Choosing operators to bound an observable: 8 electrons in 6 orbitals of nitrosamine with its H4–N1–N2–O dihedral at 0°

Nitrosamine (H₂N₂O, SMILES NN=O, with its heavy atoms numbered from the left), with its H4–N1–N2–O dihedral at 0°. Bond lengths in Å: N1–N2 1.31; N2–O 1.22. We keep 8 electrons in 6 atom-centred combinations of RHF/cc-pVDZ orbitals, and freeze the other 16. They are 1 = sp(N1→N2), 2 = sp(N2→N1), 3 = sp(N2), 4 = p(N2), 5 = p(O), 6 = p(N1).

Let a_p and b_p remove an up and a down electron from orbital p, and E_pq = a_p†a_q + b_p†b_q. Then H = Σ h_pq E_pq + ½ Σ (pq|rs) (E_pq E_rs − δ_qr E_ps) is defined by these rounded integrals, with h_pq = h_qp and (pq|rs) = (qp|rs) = (rs|pq). Any others are set to zero. That can drop small repulsion integrals, apart from their mean field, which we add to h. With that and the rounding, this H is only a model of the active space. Energies are in millihartree.
h11 = −3971, h22 = −4386, h33 = −4006, h44 = −3993, h55 = −2906, h66 = −3360, h12 = −621, h13 = −73, h23 = −217, h45 = −107, h46 = −101, h56 = −14
(11|11) = 935, (11|22) = 584, (11|33) = 399, (11|44) = 439, (11|55) = 274, (11|66) = 689, (22|22) = 976, (22|33) = 671, (22|44) = 743, (22|55) = 376, (22|66) = 429, (33|33) = 806, (33|44) = 670, (33|55) = 337, (33|66) = 323, (44|44) = 760, (44|55) = 389, (44|66) = 355, (55|55) = 799, (55|66) = 236, (66|66) = 682
(12|12) = 19, (13|13) = 9, (14|14) = 3, (16|16) = 71, (23|23) = 55, (24|24) = 72, (25|25) = 2, (26|26) = 4, (34|34) = 87, (35|35) = 2, (36|36) = 2, (45|45) = 6, (46|46) = 5
(11|12) = 30, (11|13) = −46, (11|23) = 38, (11|45) = −7, (11|46) = 2, (11|56) = 9, (22|12) = 26, (22|13) = 2, (22|23) = 44, (22|45) = −17, (22|56) = 3, (33|12) = −12, (33|13) = 29, (33|23) = 7, (33|45) = −17, (33|46) = −14, (44|13) = 15, (44|23) = 17, (44|45) = −11, (44|46) = −12, (55|12) = −6, (55|13) = 7, (55|23) = −22, (55|45) = −9, (55|46) = −6, (55|56) = 5, (66|12) = 6, (66|13) = −32, (66|23) = 28, (66|45) = −4, (66|46) = −4, (66|56) = 8
(12|13) = −3, (12|23) = 9, (12|46) = 6, (13|23) = −8, (14|16) = 7, (14|24) = 3, (14|26) = 3, (14|34) = 6, (15|16) = 2, (16|24) = 19, (16|25) = −2, (16|26) = 5, (16|34) = 11, (16|35) = −2, (16|36) = −6, (23|45) = −6, (23|46) = 5, (24|25) = −6, (24|26) = 8, (24|34) = 39, (24|35) = −5, (25|34) = −6, (26|34) = 7, (34|35) = −7, (34|36) = −5

E₀ is the lowest energy of this finite-basis H for 8 electrons with total spin 0. ⟨H⟩ is linear in the moments γ_pq = ⟨E_pq⟩ and Γ(pq|rs) = ⟨E_pq E_rs⟩ − δ_qr γ_ps, the spin-free one- and two-electron reduced density matrices (RDMs). As H is real, we can take the state to be real, with γ_pq = γ_qp and Γ(pq|rs) = Γ(rs|pq) = Γ(qp|sr). Minimizing ⟨H⟩ over all values of the moments that meet a chosen set of necessary conditions is a semidefinite program, and gives a lower bound (the variational 2-RDM method, or bootstrap).

Our operators are the excitations E_pq, the triplet excitations M_pq = √6 b_p†a_q, the singlet pairs S_pq = b_q a_p + b_p a_q, the triplet pairs T_pq = √6 a_q a_p, the hole pairs S† and T†, and c_p = √2 a_p and c†. The square roots only clear fractions. Averaging a state over all directions of its spin leaves γ and Γ unchanged, so we always do so, for trial states too. Then γ and Γ determine the averages of our operators' products. Normal ordering gives
⟨E_pq†E_rs⟩ = δ_pr γ_qs + Γ(qp|rs)
⟨M_pq†M_rs⟩ = 3δ_pr γ_qs − Γ(qp|rs) − 2Γ(qs|rp)
⟨T_pq†T_rs⟩ = Γ(pr|qs) − Γ(ps|qr)
For holes, add 2δ_pq w_rs + 2δ_rs w_pq − δ_ps w_rq − δ_rq w_ps to each Γ(pq|rs), where w = δ − γ.

The N-representability conditions that we impose are:
- Sum rules, two for the number of electrons and one for the total spin: Σ γ_pp = 8, Σ_r Γ(pq|rr) = 7γ_pq and Σ_r Γ(pr|rq) = −2γ_pq.
- Box bounds: 0 ≤ γ_pp ≤ 2, 0 ≤ Γ(pp|qq) ≤ 4, and any other γ is within ±1 and Γ within ±2.
- ⟨A†A⟩ ≥ 0 for each single operator A above.
- The square O†O has ⟨O†O⟩ ≥ 0 for every real combination O of the operators in a chosen basis, so that their moment matrix ⟨A†B⟩ is positive semidefinite. It has a block for each type of operator, and the constant 1 counts as type E. Complete blocks give the P (S, T), Q (S†, T†) and G (E, M) conditions.

This H is small enough to diagonalize, so we do that first. To make a trial state, we take the main kets of the exact lowest state, and optimize and round their amplitudes. This trial state, which we don't normalize, gives an upper bound. In its kets, pq creates the singlet pair a_p†b_q† + a_q†b_p†, and pp creates a_p†b_p†.
ψ = 100|12 33 55 66⟩ + 98|12 33 45 66⟩ + 93|22 33 55 66⟩ + 83|11 33 45 66⟩ + 82|22 33 45 66⟩ + 80|11 33 55 66⟩ + 60|11 33 46 55⟩ + 57|12 33 46 55⟩ − 55|11 33 44 56⟩ − 47|12 33 44 56⟩ + 39|22 33 46 55⟩ + 36|12 33 44 66⟩ + 34|11 33 44 66⟩ − 30|22 33 44 56⟩ + 29|22 33 44 66⟩ + 21|11 33 44 55⟩ + 15|12 33 44 55⟩ − 10|12 44 55 66⟩ − 9|22 44 55 66⟩ − 8|11 44 55 66⟩ + 8|22 33 44 55⟩ − 4|11 22 33 55⟩ − 4|13 22 46 55⟩ + 4|15 24 33 66⟩ + 4|16 24 33 55⟩ − 3|11 22 33 45⟩ − 3|11 22 45 66⟩ − 3|11 22 55 66⟩ − 3|11 23 45 66⟩ − 3|11 23 55 66⟩ − 2|11 22 46 55⟩ + 2|11 23 46 55⟩ + 2|13 22 44 56⟩
Its energy is U ≈ −18460.903, and its correlation energy, counted from the determinant of its most occupied natural orbitals, is 66. The orbitals hold 1.05, 0.95, 1.99, 0.91, 1.38 and 1.71 electrons, each rounded separately. By the gap we mean U minus the lower bound, and by a gain or loss a rise or fall of the lower bound. We also solve with complete blocks beforehand, and use that bound and E₀ to judge our progress and decide when to stop.

We want to bound X = −0.25Γ(11|22) − 0.5Γ(12|21) in the lowest state with this number and spin. It is the correlation of the spins in orbitals 1 and 2, ⟨s_1·s_2⟩, and is −0.421 in ψ. That lowest state has ⟨H⟩ ≤ U, so we add that to the conditions, and find the least and the greatest X that they allow. We start from the 44 operators that come nearest to annihilating ψ, add 28 by a greedy search for the energy's bound, and drop 17 that add little to it. That gives this basis:
Complete blocks: S†
Block E: E42, E43, E53, E61, E62, E63
Block M: M12, M14, M21, M22, M32, M34, M41, M44, M51, M52, M54, M61, M62, M64, M65
Block T†: all but T15† and T25†

We first find the interval that complete blocks allow, so that we can stop if ours gets nearly as narrow. At each step we look for single operators or groups of up to three that would rule out the solution at either end, and shortlist them by cheap estimates that use ψ. We try each candidate by solving for both ends again, and keep the one that narrows the interval most per operator. Those that we show or work through are picked afterwards: the winner, the best for each end and for the energy, and a sample that favours the better ones. We give each with the lowest eigenvalue that its block would have at each end's solution, and with what it would gain for the energy's own lower bound. The ends are rounded outwards, and their rises and falls follow from the rounded ends. Choices are made before rounding, and ties or very near ties are broken arbitrarily. Gains, losses and computed bounds follow from the rounded gaps, so a very small gain or loss shows as zero. Moments, matrix entries, weights and other diagnostics are each rounded from unrounded values, so they can disagree in the last digits, or show as zero when small. Numbers are computed in floating point unless they are called proved. Proved bounds are also rounded outwards, and the proof rounds U up. By the minimizer we mean the optimal moments, taken near their analytic centre if they aren't unique.

Step 1. Now −0.622 ≤ X ≤ −0.145, and the gap is 117.2. We try 30 candidates, and show 9.
The solution with the greatest X has Γ(44|55) = 1.48 (1.02 in ψ). For A = M54, B = M44 and C = M66,
⟨A†A⟩ = 3γ44 − 2Γ(44|55) − Γ(45|54) = 0.607
⟨A†B⟩ = −3Γ(44|45) = −1.174, ⟨B†B⟩ = 3γ44 − 3Γ(44|44) = 2.38
⟨A†C⟩ = −Γ(45|66) − 2Γ(46|65) = 0.70, ⟨B†C⟩ = −Γ(44|66) − 2Γ(46|64) = −0.71, ⟨C†C⟩ = 3γ66 − 3Γ(66|66) = 1.75
So O = A + 0.4B − 0.2C has ⟨O†O⟩ = −0.048, against 0.049 in ψ.
add | eigenvalue at the least X | at the greatest | rise of the least X | fall of the greatest | gain for the energy
E11, E12, E44 | −0.31 | −0.49 | 0.016 | 0.077 | 17.3
E11, E12, E66 | 0 | −0.43 | 0.000 | 0.065 | 0.3
E22, E44, E66 | −0.41 | 0 | 0.028 | 0.000 | 1.8
E22, E64, E66 | −0.42 | 0 | 0.020 | 0.000 | 9.8
E51 | −0.038 | −0.024 | 0.001 | 0.000 | 1.8
M16 | −0.027 | −0.022 | 0.001 | 0.000 | 0.3
M42 | −0.039 | −0.73 | 0.001 | 0.031 | 12.2
M66 | −0.012 | −0.39 | 0.001 | 0.027 | 7.3
T15† | −0.10 | −1.0 | 0.002 | 0.043 | 7.5
We keep T15†, which puts a triplet pair into sp(N1→N2) and p(O).

Step 2. Now −0.620 ≤ X ≤ −0.188, and the gap is 109.7. We try 26 candidates, and show 9.
The solution with the greatest X has γ55 = 1.59 (1.38 in ψ) and Γ(15|52) = −0.42 (−0.67 in ψ; coefficient 0 in ⟨H⟩). For A = T15† and B = T25†,
⟨A†A⟩ = 6 − 3γ11 − 3γ55 + Γ(11|55) − Γ(15|51) = 0.32
⟨A†B⟩ = −3γ12 + Γ(12|55) − Γ(15|52) = −1.08, ⟨B†B⟩ = 6 − 3γ22 − 3γ55 + Γ(22|55) − Γ(25|52) = 0.43
So O = A + B has ⟨O†O⟩ = −1.4, against 0.03 in ψ.
add | at the least | at the greatest | rise | fall | energy
E11, E12, E44 | −0.31 | −0.31 | 0.015 | 0.043 | 11.5
E11, E12, E66 | 0 | −0.34 | 0.000 | 0.043 | 0.0
E12, E22, E66 | −0.42 | −0.31 | 0.031 | 0.052 | 24.9
E51 | −0.021 | 0.048 | 0.000 | 0.000 | 1.3
M13 | −0.076 | −0.077 | 0.004 | 0.005 | 0.0
M26 | −0.046 | −0.33 | 0.000 | 0.002 | 2.2
M42 | −0.038 | −0.34 | 0.000 | 0.015 | 5.6
T16, T26 | 0.11 | −0.48 | 0.000 | 0.013 | 5.4
T25† | −0.17 | −0.91 | 0.002 | 0.058 | 13.0
We keep T25†, which puts a triplet pair into sp(N2→N1) and p(O).

Step 3. Now −0.618 ≤ X ≤ −0.246, and the gap is 96.7. We try 28 candidates, and show 11.
The solution with the least X has Γ(11|44) = 1.59 (1.01 in ψ), γ11 = 1.02, γ44 = 1.05, Γ(11|11) = 0.20 and Γ(44|44) = 0.35. For O = E11 − 0.9 E44,
⟨O†O⟩ = [γ11 + Γ(11|11)] + 0.81[γ44 + Γ(44|44)] − 1.8Γ(11|44) = 1.22 + 1.13 − 2.86 = −0.51, against 0.71 in ψ.
add | at the least | at the greatest | rise | fall | energy
E11, E12, E44 | −0.36 | −0.33 | 0.021 | 0.023 | 10.7
E11, E44 | −0.28 | −0.12 | 0.010 | 0.003 | 0.0
E11, E44, E45 | −0.38 | −0.23 | 0.019 | 0.012 | 1.8
E22, E44, E66 | −0.45 | 0.057 | 0.032 | 0.000 | 0.0
M15 | −0.072 | −0.32 | 0.001 | 0.011 | 0.8
M24 | −0.017 | −0.16 | 0.000 | 0.007 | 1.3
M25 | −0.022 | −0.10 | 0.000 | 0.004 | 0.9
M31 | −0.00045 | −0.034 | 0.000 | 0.002 | 0.0
M33 | −0.013 | −0.00065 | 0.001 | 0.000 | 0.0
M36 | −0.0016 | −0.028 | 0.000 | 0.001 | 0.0
M63 | −0.0094 | −0.13 | 0.000 | 0.004 | 0.5
We keep E11, E12 and E44.

Step 4. Now −0.597 ≤ X ≤ −0.269, and the gap is 86.0. We try 25 candidates, and show 6.
The solution with the least X has Γ(66|66) = 0.84 (1.44 in ψ), Γ(22|66) = 1.85 (1.68 in ψ), γ66 = 1.41 (1.71 in ψ), γ22 = 0.99, Γ(12|21) = 0.78, Γ(12|22) = 0.38, Γ(12|66) = 1.26 and Γ(22|22) = 0.20. For O = E22 − 0.9 E66 + 0.4 E12,
⟨O†O⟩ = [γ22 + Γ(22|22)] + 0.81[γ66 + Γ(66|66)] + 0.16[γ22 + Γ(12|21)] − 1.8Γ(22|66) + 0.8Γ(12|22) − 0.72Γ(12|66) = 1.19 + 1.82 + 0.28 − 3.33 + 0.30 − 0.91 = −0.65, against 0.27 in ψ.
add | at the least | at the greatest | rise | fall | energy
E22, E66 | −0.47 | −0.17 | 0.046 | 0.037 | 33.1
E46 | −0.040 | −0.0028 | 0.004 | 0.001 | 1.5
E54 | −0.0012 | −0.022 | 0.000 | 0.004 | 0.0
E66 | −0.075 | −0.10 | 0.006 | 0.023 | 7.2
M15 | −0.19 | −0.16 | 0.001 | 0.004 | 1.2
M25, M26 | −0.43 | −0.47 | 0.002 | 0.006 | 4.0
We keep E22 and E66.

Step 5. Now −0.551 ≤ X ≤ −0.306, and the gap is 52.9. We try 25 candidates, and show 8.
The solution with the least X has Γ(22|22) = 0.26 (0.39 in ψ) and Γ(22|66) = 1.76 (1.68 in ψ). For A = E22, B = E66, C = E12 and D = E21,
⟨A†A⟩ = γ22 + Γ(22|22) = 1.262
⟨A†B⟩ = Γ(22|66) = 1.764, ⟨B†B⟩ = γ66 + Γ(66|66) = 3.022
⟨A†C⟩ = Γ(12|22) = 0.432, ⟨B†C⟩ = Γ(12|66) = 1.462, ⟨C†C⟩ = γ22 + Γ(12|21) = 1.72
⟨A†D⟩ = γ12 + Γ(12|22) = 1.304, ⟨B†D⟩ = Γ(12|66) = 1.462, ⟨C†D⟩ = Γ(12|12) = 0.26, ⟨D†D⟩ = γ11 + Γ(12|21) = 1.73
So O = A − 0.6B + 0.3C − 0.3D has ⟨O†O⟩ = −0.026, against 0.078 in ψ.
add | at the least | at the greatest | rise | fall | energy
E13 | −0.011 | −0.0058 | 0.002 | 0.002 | 2.6
E21 | −0.083 | −0.058 | 0.034 | 0.010 | 15.7
E21, E64 | −0.13 | −0.061 | 0.038 | 0.015 | 21.1
E23 | −0.0093 | −0.0069 | 0.002 | 0.002 | 2.5
E24, E25, E26 | −0.21 | −0.27 | 0.004 | 0.009 | 5.5
E31 | −0.054 | −0.044 | 0.007 | 0.008 | 8.1
M25 | −0.17 | −0.18 | 0.002 | 0.005 | 2.7
M25, M26 | −0.43 | −0.50 | 0.003 | 0.009 | 5.1
We keep E21, which moves an electron from sp(N1→N2) to sp(N2→N1).

Step 6. Now −0.517 ≤ X ≤ −0.316, and the gap is 37.2. We try 25 candidates, and show 7.
The solution with the greatest X has Γ(24|26) = 0.17 (−0.01 in ψ; coefficient 16 in ⟨H⟩). For A = M62, B = M41 and C = M24,
⟨A†A⟩ = 3γ22 − 2Γ(22|66) − Γ(26|62) = 0.33
⟨A†B⟩ = −2Γ(12|64) − Γ(14|62) = −0.65, ⟨B†B⟩ = 3γ11 − 2Γ(11|44) − Γ(14|41) = 1.47
⟨A†C⟩ = −3Γ(24|26) = −0.52, ⟨B†C⟩ = −3Γ(14|24) = −0.24, ⟨C†C⟩ = 3γ44 − 2Γ(22|44) − Γ(24|42) = 1.69
So O = A + 0.5B + 0.3C has ⟨O†O⟩ = −0.18, against 0.20 in ψ.
add | at the least | at the greatest | rise | fall | energy
E13 | −0.015 | −0.0094 | 0.006 | 0.003 | 4.1
E24, E25 | −0.19 | −0.18 | 0.010 | 0.008 | 5.2
E24, E25, E26 | −0.33 | −0.33 | 0.015 | 0.013 | 9.1
E31 | −0.032 | −0.054 | 0.005 | 0.009 | 6.1
M24 | −0.24 | −0.44 | 0.007 | 0.015 | 8.8
M24, M25, M26 | −0.94 | −1.1 | 0.015 | 0.020 | 11.3
M24, M26 | −0.47 | −0.68 | 0.010 | 0.016 | 10.2
We keep M24, which moves an electron from p(N2) to sp(N2→N1) and flips its spin.

Step 7. Now −0.510 ≤ X ≤ −0.331, and the gap is 28.42. We try 28 candidates, and show 10.
The solution with the greatest X has Γ(12|31) = −0.132 (−0.01 in ψ; coefficient −6 in ⟨H⟩), Γ(12|21) = 0.413 (0.56 in ψ; coefficient 19 in ⟨H⟩), γ11 = 1.104, γ12 = 0.951, γ22 = 0.925, Γ(12|22) = 0.463, Γ(13|22) = −0.070, Γ(13|31) = −1.064 and Γ(22|22) = 0.434. For O = E31 + 0.8 E21 − 0.8 E22,
⟨O†O⟩ = [γ11 + Γ(13|31)] + 0.64[γ11 + Γ(12|21)] + 0.64[γ22 + Γ(22|22)] + 1.6Γ(12|31) − 1.6Γ(13|22) − 1.28[γ12 + Γ(12|22)] = 0.040 + 0.971 + 0.870 − 0.211 + 0.112 − 1.810 = −0.028, against 0.032 in ψ.
add | at the least | at the greatest | rise | fall | energy
1 | −0.0039 | −0.010 | 0.002 | 0.004 | 1.53
E23 | −0.015 | −0.014 | 0.007 | 0.005 | 3.91
E31 | −0.029 | −0.046 | 0.006 | 0.007 | 3.85
E64 | −0.023 | −0.029 | 0.003 | 0.005 | 3.89
E65 | −0.0033 | −0.024 | 0.001 | 0.001 | 0.33
M15 | −0.27 | −0.094 | 0.005 | 0.002 | 1.48
M15, M26 | −0.60 | −0.36 | 0.008 | 0.005 | 2.80
M25, M26 | −0.61 | −0.38 | 0.008 | 0.005 | 2.55
M25, M26, M42 | −0.81 | −0.55 | 0.009 | 0.010 | 4.35
M42 | −0.081 | −0.20 | 0.001 | 0.006 | 1.94
We keep E31, which moves an electron from sp(N1→N2) to sp(N2).

Step 8. Now −0.504 ≤ X ≤ −0.338, and the gap is 24.57. We try 28 candidates, and show 9.
The solution with the greatest X has Γ(12|21) = 0.43 (0.56 in ψ; coefficient 19 in ⟨H⟩) and Γ(12|46) = 0.71 (0.61 in ψ; coefficient 12 in ⟨H⟩). For A = E21, B = E22, C = E46 and D = E44,
⟨A†A⟩ = γ11 + Γ(12|21) = 1.522
⟨A†B⟩ = γ12 + Γ(12|22) = 1.424, ⟨B†B⟩ = γ22 + Γ(22|22) = 1.362
⟨A†C⟩ = Γ(12|46) = 0.711, ⟨B†C⟩ = Γ(22|46) = 0.469, ⟨C†C⟩ = γ66 + Γ(46|64) = 1.25
⟨A†D⟩ = Γ(12|44) = 0.865, ⟨B†D⟩ = Γ(22|44) = 0.805, ⟨C†D⟩ = γ46 + Γ(44|46) = 0.87, ⟨D†D⟩ = γ44 + Γ(44|44) = 1.27
So O = A − B − 0.3C + 0.2D has ⟨O†O⟩ = −0.026, against 0.079 in ψ.
add | at the least | at the greatest | rise | fall | energy
1 | −0.0039 | −0.0085 | 0.001 | 0.002 | 0.52
E13 | −0.0061 | −0.0077 | 0.003 | 0.002 | 1.68
E23, E64 | −0.035 | −0.052 | 0.007 | 0.011 | 5.83
E46 | −0.0044 | −0.026 | 0.001 | 0.000 | 0.01
E54 | −0.0044 | −0.013 | 0.000 | 0.000 | 0.09
E64 | −0.023 | −0.033 | 0.002 | 0.007 | 3.61
M15 | −0.27 | −0.094 | 0.004 | 0.002 | 1.61
M16 | −0.20 | −0.086 | 0.004 | 0.002 | 1.95
M16, M25, M42 | −0.79 | −0.55 | 0.009 | 0.010 | 4.85
We keep E23 and E64.

Step 9. Now −0.4963 ≤ X ≤ −0.3498, and the gap is 18.74. We try 30 candidates, and show 9.
The solution with the greatest X has Γ(11|44) = 1.15 (1.01 in ψ) and Γ(24|24) = −0.12 (0.00 in ψ; coefficient 72 in ⟨H⟩). For A = M41, B = M42 and C = M24,
⟨A†A⟩ = 3γ11 − 2Γ(11|44) − Γ(14|41) = 1.49
⟨A†B⟩ = 3γ12 − 2Γ(12|44) − Γ(14|42) = 1.60, ⟨B†B⟩ = 3γ22 − 2Γ(22|44) − Γ(24|42) = 1.59
⟨A†C⟩ = −3Γ(14|24) = −0.26, ⟨B†C⟩ = −3Γ(24|24) = 0.36, ⟨C†C⟩ = 3γ44 − 2Γ(22|44) − Γ(24|42) = 1.66
So O = A − B + 0.3C has ⟨O†O⟩ = −0.34, against 0.19 in ψ.
add | at the least | at the greatest | rise | fall | energy
E24 | −0.036 | −0.0018 | 0.0045 | 0.0001 | 0.30
M11 | −0.060 | −0.010 | 0.0029 | 0.0003 | 0.14
M15, M16 | −0.61 | −0.31 | 0.0078 | 0.0057 | 2.81
M15, M16, M42 | −0.77 | −0.53 | 0.0102 | 0.0177 | 5.90
M15, M42 | −0.40 | −0.33 | 0.0063 | 0.0150 | 4.67
M16 | −0.19 | −0.064 | 0.0041 | 0.0027 | 1.55
M25, M42 | −0.39 | −0.31 | 0.0061 | 0.0147 | 4.61
M42 | −0.11 | −0.20 | 0.0024 | 0.0120 | 3.48
M46 | −0.017 | −0.0040 | 0.0007 | 0.0001 | 0.00
We keep M42, which moves an electron from sp(N2→N1) to p(N2) and flips its spin.

Step 10. Now −0.4939 ≤ X ≤ −0.3618, and the gap is 15.26. We try 25 candidates, and show 8.
The solution with the greatest X has Γ(12|66) = 1.64 (1.69 in ψ; coefficient 12 in ⟨H⟩) and γ22 = 0.928 (0.951 in ψ). For A = M62, B = M61, C = M14 and D = M43,
⟨A†A⟩ = 3γ22 − 2Γ(22|66) − Γ(26|62) = 0.3399
⟨A†B⟩ = 3γ12 − 2Γ(12|66) − Γ(16|62) = 0.4451, ⟨B†B⟩ = 3γ11 − 2Γ(11|66) − Γ(16|61) = 0.710
⟨A†C⟩ = −Γ(14|26) − 2Γ(16|24) = 0.156, ⟨B†C⟩ = −3Γ(14|16) = −0.161, ⟨C†C⟩ = 3γ44 − 2Γ(11|44) − Γ(14|41) = 1.14
⟨A†D⟩ = −2Γ(23|46) − Γ(26|43) = −0.115, ⟨B†D⟩ = −2Γ(13|46) − Γ(16|43) = 0.128, ⟨C†D⟩ = −3Γ(14|34) = 0.03, ⟨D†D⟩ = 3γ33 − 2Γ(33|44) − Γ(34|43) = 3.13
So O = A − 0.7B − 0.2C + 0.07D has ⟨O†O⟩ = −0.011, against 0.079 in ψ.
add | at the least | at the greatest | rise | fall | energy
E24 | −0.029 | −0.015 | 0.0046 | 0.0009 | 0.77
M15, M16 | −0.58 | −0.45 | 0.0078 | 0.0057 | 2.42
M15, M26 | −0.57 | −0.45 | 0.0081 | 0.0053 | 2.39
M16 | −0.20 | −0.16 | 0.0040 | 0.0036 | 1.50
M25, M26 | −0.59 | −0.49 | 0.0082 | 0.0051 | 2.36
M43 | −0.012 | −0.015 | 0.0005 | 0.0010 | 0.34
M46 | −0.014 | −0.0013 | 0.0009 | 0.0000 | 0.07
M63 | −0.012 | −0.017 | 0.0006 | 0.0010 | 0.37
We keep M16, which moves an electron from p(N1) to sp(N1→N2) and flips its spin.

Step 11. Now −0.4899 ≤ X ≤ −0.3654, and the gap is 13.76. We try 29 candidates, and show 8.
The solution with the least X has Γ(12|21) = 0.65 (0.56 in ψ; coefficient 19 in ⟨H⟩) and Γ(11|22) = 0.66 (0.57 in ψ). For A = M11, B = M12 and C = M22,
⟨A†A⟩ = 3γ11 − 3Γ(11|11) = 1.940
⟨A†B⟩ = 3γ12 − 3Γ(11|12) = 1.347, ⟨B†B⟩ = 3γ22 − 2Γ(11|22) − Γ(12|21) = 0.92
⟨A†C⟩ = −Γ(11|22) − 2Γ(12|21) = −1.959, ⟨B†C⟩ = −3Γ(12|22) = −1.328, ⟨C†C⟩ = 3γ22 − 3Γ(22|22) = 1.95
So O = A − 0.6B + 0.6C has ⟨O†O⟩ = −0.038, against 0.028 in ψ.
add | at the least | at the greatest | rise | fall | energy
E32 | −0.012 | −0.013 | 0.0017 | 0.0024 | 0.73
E36 | −0.0023 | −0.010 | 0.0002 | 0.0010 | 0.22
E54, E55 | −0.026 | −0.016 | 0.0030 | 0.0014 | 0.56
E65 | −0.0019 | −0.0051 | 0.0003 | 0.0011 | 0.33
M11 | −0.056 | −0.021 | 0.0032 | 0.0010 | 0.49
M15 | −0.22 | −0.10 | 0.0038 | 0.0021 | 0.92
M25 | −0.23 | −0.10 | 0.0038 | 0.0019 | 0.88
M53 | −0.021 | −0.016 | 0.0008 | 0.0014 | 0.41
We keep M15, which moves an electron from p(O) to sp(N1→N2) and flips its spin.

Step 12. Now −0.4861 ≤ X ≤ −0.3675, and the gap is 12.84. We try 26 candidates, and show 8.
The solution with the least X has Γ(11|22) = 0.66 (0.57 in ψ) and Γ(11|12) = 0.492 (0.517 in ψ; coefficient 60 in ⟨H⟩). For A = M12, B = M11 and C = M54,
⟨A†A⟩ = 3γ22 − 2Γ(11|22) − Γ(12|21) = 0.937
⟨A†B⟩ = 3γ12 − 3Γ(11|12) = 1.347, ⟨B†B⟩ = 3γ11 − 3Γ(11|11) = 1.935
⟨A†C⟩ = −Γ(12|45) − 2Γ(15|42) = −0.085, ⟨B†C⟩ = −Γ(11|45) − 2Γ(14|51) = 0.04, ⟨C†C⟩ = 3γ44 − 2Γ(44|55) − Γ(45|54) = 0.57
So O = A − 0.7B + 0.2C has ⟨O†O⟩ = −0.023, against 0.057 in ψ.
add | at the least | at the greatest | rise | fall | energy
E26 | −0.0051 | −0.0034 | 0.0008 | 0.0003 | 0.27
E32 | −0.012 | −0.013 | 0.0014 | 0.0024 | 0.74
E32, E54, E55 | −0.036 | −0.033 | 0.0041 | 0.0033 | 1.04
M11 | −0.050 | −0.015 | 0.0029 | 0.0009 | 0.38
M26 | −0.010 | −0.019 | 0.0004 | 0.0009 | 0.02
M36 | −0.0025 | −0.013 | 0.0001 | 0.0003 | 0.08
M46 | −0.016 | −0.0030 | 0.0010 | 0.0002 | 0.15
M53 | −0.016 | −0.013 | 0.0008 | 0.0011 | 0.34
We keep E32, which moves an electron from sp(N2→N1) to sp(N2).

Step 13. Now −0.4847 ≤ X ≤ −0.3699, and the gap is 12.10. We try 28 candidates, and show 8.
The solution with the least X has γ55 = 1.357 (1.376 in ψ), Γ(45|55) = 0.610 (0.598 in ψ; coefficient −18 in ⟨H⟩), Γ(44|55) = 1.035, Γ(45|54) = 0.165 and Γ(55|55) = 0.770. For O = M45 + M55,
⟨O†O⟩ = [3γ55 − 2Γ(44|55) − Γ(45|54)] + [3γ55 − 3Γ(55|55)] − 6Γ(45|55) = 1.836 + 1.761 − 3.660 = −0.063, against 0.020 in ψ.
add | at the least | at the greatest | rise | fall | energy
1 | −0.0024 | −0.0021 | 0.0008 | 0.0011 | 0.33
E33 | −0.0041 | −0.0045 | 0.0012 | 0.0016 | 0.82
E46, E54, E55 | −0.029 | −0.021 | 0.0030 | 0.0027 | 0.60
M11 | −0.044 | −0.011 | 0.0025 | 0.0006 | 0.31
M43 | −0.0083 | −0.0062 | 0.0005 | 0.0003 | 0.14
M45, M55 | −0.072 | −0.030 | 0.0041 | 0.0026 | 1.22
M46, M56 | −0.020 | −0.022 | 0.0027 | 0.0025 | 0.87
M63 | −0.0080 | −0.0072 | 0.0005 | 0.0003 | 0.15
We keep M45 and M55.

Step 14. Now −0.4806 ≤ X ≤ −0.3725, and the gap is 10.88. We try 27 candidates, and show 6.
add | at the least | at the greatest | rise | fall | energy
E33 | −0.0028 | −0.0045 | 0.0009 | 0.0018 | 0.75
E55 | −0.0092 | −0.0043 | 0.0006 | 0.0004 | 0.15
E65 | −0.0013 | −0.0032 | 0.0002 | 0.0008 | 0.23
M13, M31 | −0.0058 | −0.015 | 0.0008 | 0.0009 | 0.37
M43 | −0.0094 | −0.0054 | 0.0006 | 0.0005 | 0.25
M46 | −0.026 | −0.00070 | 0.0015 | 0.0000 | 0.24
We keep E33, which counts the electrons in sp(N2).

Step 15. Now −0.4797 ≤ X ≤ −0.3743, and the gap is 10.13. We try 30 candidates, and show 11.
The solution with the least X has Γ(44|46) = 0.250 (0.267 in ψ; coefficient −24 in ⟨H⟩) and Γ(44|56) = −0.496 (−0.507 in ψ; coefficient 0 in ⟨H⟩). For A = M45, B = M44, C = M55 and D = M46,
⟨A†A⟩ = 3γ55 − 2Γ(44|55) − Γ(45|54) = 1.901
⟨A†B⟩ = 3γ45 − 3Γ(44|45) = 1.359, ⟨B†B⟩ = 3γ44 − 3Γ(44|44) = 1.833
⟨A†C⟩ = −3Γ(45|55) = −1.793, ⟨B†C⟩ = −Γ(44|55) − 2Γ(45|54) = −1.328, ⟨C†C⟩ = 3γ55 − 3Γ(55|55) = 1.700
⟨A†D⟩ = 3γ56 − 2Γ(44|56) − Γ(45|64) = −0.822, ⟨B†D⟩ = 3γ46 − 3Γ(44|46) = 0.844, ⟨C†D⟩ = −2Γ(45|56) − Γ(46|55) = 0.648, ⟨D†D⟩ = 3γ66 − 2Γ(44|66) − Γ(46|64) = 2.713
So O = A − 0.6B + 0.47C + 0.4D has ⟨O†O⟩ = −0.016, against 0.028 in ψ.
add | at the least | at the greatest | rise | fall | energy
E16 | −0.0052 | −0.0038 | 0.0007 | 0.0003 | 0.21
E26 | −0.0052 | −0.0034 | 0.0009 | 0.0002 | 0.22
E46 | −0.0015 | −0.0052 | 0.0005 | 0.0016 | 0.30
E46, E54, E55 | −0.022 | −0.017 | 0.0036 | 0.0028 | 0.83
E46, E55 | −0.0078 | −0.011 | 0.0015 | 0.0025 | 0.59
E54, E55, E56 | −0.025 | −0.019 | 0.0030 | 0.0013 | 0.38
E55, E56 | −0.0083 | −0.011 | 0.0007 | 0.0009 | 0.22
E65 | −0.0014 | −0.0031 | 0.0002 | 0.0007 | 0.19
M33 | −0.0047 | −0.0051 | 0.0005 | 0.0006 | 0.10
M46 | −0.029 | −0.0013 | 0.0018 | 0.0000 | 0.25
M53 | −0.014 | −0.0074 | 0.0010 | 0.0008 | 0.36
We keep E46, E54 and E55.

Step 16. Now −0.4761 ≤ X ≤ −0.3771, and the gap is 9.30. We try 28 candidates, and show 11.
The solution with the least X has Γ(24|42) = −0.48 (−0.43 in ψ; coefficient 72 in ⟨H⟩) and Γ(24|62) = −0.251 (−0.242 in ψ; coefficient 16 in ⟨H⟩). For A = E62, B = E42 and C = E41,
⟨A†A⟩ = γ22 + Γ(26|62) = 0.132
⟨A†B⟩ = Γ(24|62) = −0.2508, ⟨B†B⟩ = γ22 + Γ(24|42) = 0.486
⟨A†C⟩ = Γ(14|62) = −0.234, ⟨B†C⟩ = γ12 + Γ(14|42) = 0.508, ⟨C†C⟩ = γ11 + Γ(14|41) = 0.589
So O = A + 0.9B − 0.4C has ⟨O†O⟩ = −0.010, against 0.0033 in ψ.
add | at the least | at the greatest | rise | fall | energy
E13 | −0.0020 | −0.0020 | 0.0002 | 0.0005 | 0.15
E24, E25, E41 | −0.012 | −0.0065 | 0.0026 | 0.0008 | 0.33
E41 | −0.0061 | −0.0020 | 0.0014 | 0.0001 | 0.13
E45 | −0.0039 | −0.0024 | 0.0008 | 0.0003 | 0.15
E45, E56 | −0.010 | −0.010 | 0.0023 | 0.0033 | 0.81
E45, E65 | −0.010 | −0.016 | 0.0021 | 0.0054 | 1.32
E65 | −0.0033 | −0.0051 | 0.0009 | 0.0015 | 0.40
M11 | −0.020 | −0.0024 | 0.0011 | 0.0003 | 0.26
M11, M56 | −0.021 | −0.013 | 0.0020 | 0.0006 | 0.39
M11, M66 | −0.032 | −0.0041 | 0.0013 | 0.0010 | 0.37
M56 | −0.0032 | −0.0077 | 0.0000 | 0.0002 | 0.04
We keep E45 and E65.

We have added 24 operators. We stop here to keep the program small. A greedy search for the energy's bound, in which we allow larger groups, would have added E11, E12, E13, E21, E22, E31, E32, E33, E44, E45, E46, E64, E65, E66, M13, M15, M16, M24, M42, M45, M46, M53, M55 and M56 instead.
basis | least X | greatest X | energy's gap
chosen for X | −0.474 | −0.382 | 7.98
chosen for the energy | −0.473 | −0.381 | 7.86
complete | −0.454 | −0.396 | 3.38

For a proof, we bound H + fX from below with our basis, where 1/|f| is about the multiplier of the energy condition at each end. The certificates, rounded to rational numbers and verified in exact arithmetic, prove that in every state with this number and spin:
⟨H⟩ + 370X ≥ −18636.3, so ⟨H⟩ ≤ −18460.9 gives X ≥ −0.475.
⟨H⟩ − 310X ≥ −18342.4, so ⟨H⟩ ≤ −18460.9 gives X ≤ −0.382.
So we have proved −0.475 ≤ X ≤ −0.382 in the lowest state of this H with this number and spin. The exact state from our earlier diagonalization has X ≈ −0.422.